Replacing the long-range repulsion in an eight-dot piece of the triangular lattice by a short-range lower bound

The dots, with one orbital each, lie on a triangular grid:

 1   2   3
   4   5   6
     7   8

The 14 nearest-neighbour bonds are 1–2–3, 4–5–6, 7–8, 1–4, 2–4, 2–5, 3–5, 3–6, 4–7, 5–7, 5–8 and 6–8. The Hamiltonian is H = −t Σ hᵢⱼ + U Σ nᵢ↑nᵢ↓ + Σ Vᵢⱼnᵢnⱼ, where hᵢⱼ = Σσ (c†ᵢσ cⱼσ + h.c.) hops along a bond. Here t = 1 and U = 4, so energies are in units of t. The last sum has each pair of dots once. At r spacings apart, Vᵢⱼ is 1.6/r rounded to 0.01.

E₀ is the lowest energy of this finite extended Hubbard model with six electrons. How much of the repulsion can a short-range model keep, while staying below it as an operator?

Bounds are rounded outwards (lower ones down, upper ones up), and the uniform repulsion W is rounded down. Errors come from the printed numbers.

Up to one-body terms the repulsion is ½Σᵢⱼ Vᵢⱼnᵢnⱼ, with Vᵢᵢ = U. Its rows for inequivalent dots are:
dot 1: 4.00, 1.60, 0.80, 1.60, 0.92, 0.60, 0.80, 0.60
dot 2: 1.60, 4.00, 1.60, 1.60, 1.60, 0.92, 0.92, 0.80
dot 3: 0.80, 1.60, 4.00, 0.92, 1.60, 1.60, 0.80, 0.92
dot 5: 0.92, 1.60, 1.60, 1.60, 4.00, 1.60, 1.60, 1.60
dot 6: 0.60, 0.92, 1.60, 0.80, 1.60, 4.00, 0.92, 1.60

Put xᵢ = nᵢ − ρᵢ, with ρ = (0.94, 0.61, 0.91, 0.61, 0.42, 0.8, 0.91, 0.8) rounded from the symmetry-averaged density of H's numerical ground state and adjusted so that Σxᵢ = 0; all eigenvalues below are on such neutral vectors. If V − W is positive semidefinite on them, dropping ½x·(V − W)x can only lower the energy. This is Onsager's argument, and it leaves the repulsion W and a one-body potential. The simpler model's ground state, tried in the full H, also gives an upper bound. A uniform on-site W can be as large as V's least eigenvalue, 1.840, whose charge pattern is (0.00, 0.41, −0.41, −0.41, 0.00, 0.41, 0.41, −0.41). With W = 1.84, the dropped term's mean in H's numerical ground state is spread over V's eigenvectors as follows.

eigenvalue v | ⟨x²⟩ along it | ½(v − 1.84)⟨x²⟩
1.840 | 0.5957 | 0.000
1.906 | 0.4702 | 0.016
2.209 | 0.4457 | 0.082
2.280 | 0.4167 | 0.092
2.796 | 0.4236 | 0.202
3.880 | 0.2365 | 0.241
4.580 | 0.1815 | 0.249

A small semidefinite program then chooses, for each of two ranges, a W that is positive semidefinite on neutral vectors and makes that mean nearly least, and V − W ⪰ 0 is checked exactly after rounding. The table has one entry of each symmetry class where some W isn't 0.

dot or pair | V | W on-site | W up to one bond
1 | 4.00 | 2.42 | 3.63
2 | 4.00 | 1.63 | 3.04
3 | 4.00 | 2.03 | 2.32
5 | 4.00 | 1.82 | 2.51
6 | 4.00 | 1.78 | 3.10
1–2 | 1.60 | 0 | 0.98
2–3 | 1.60 | 0 | 0.40
2–4 | 1.60 | 0 | 0.78
2–5 | 1.60 | 0 | 0.42
3–5 | 1.60 | 0 | 0.24
3–6 | 1.60 | 0 | 0.45
5–6 | 1.60 | 0 | 0.44
6–8 | 1.60 | 0 | 0.82

Each interacting model's energy is certified by Cholesky factorization in every spin sector, in about 0.9 s. The best determinant found, which breaks spin symmetry with |n↑ − n↓| up to 0.17, gives 7.619, which is 0.596 above the last row's upper bound. Errors are measured from that bound, as shares of this correlation energy.

W | largest eigenvalue of V − W | dropped term's mean in H's state | Σ⟨nᵢ↑nᵢ↓⟩ in the simpler model | E₀ ≥ | E₀ ≤ | lower bound's error
none (Hartree) | 4.58 | 3.430 | 1.15 | 2.987 | 7.721 | 677%
uniform on-site | 2.74 | 0.882 | 0.85 | 6.067 | 7.111 | 160%
on-site | 2.68 | 0.817 | 0.83 | 6.140 | 7.101 | 148%
up to one bond | 1.04 | 0.172 | 0.78 | 6.843 | 7.031 | 30%
all of V | 0.00 | 0.000 | 0.76 | 7.022 | 7.023 | –

Cutting V off in the fluctuations x, while keeping the one-body potential, isn't safe. Taking U alone or U and the bonds' Vᵢⱼ as W leaves least eigenvalues of −2.16 and −2.03 in V − W, and gives energies of about 8.917 and 7.040, both above E₀.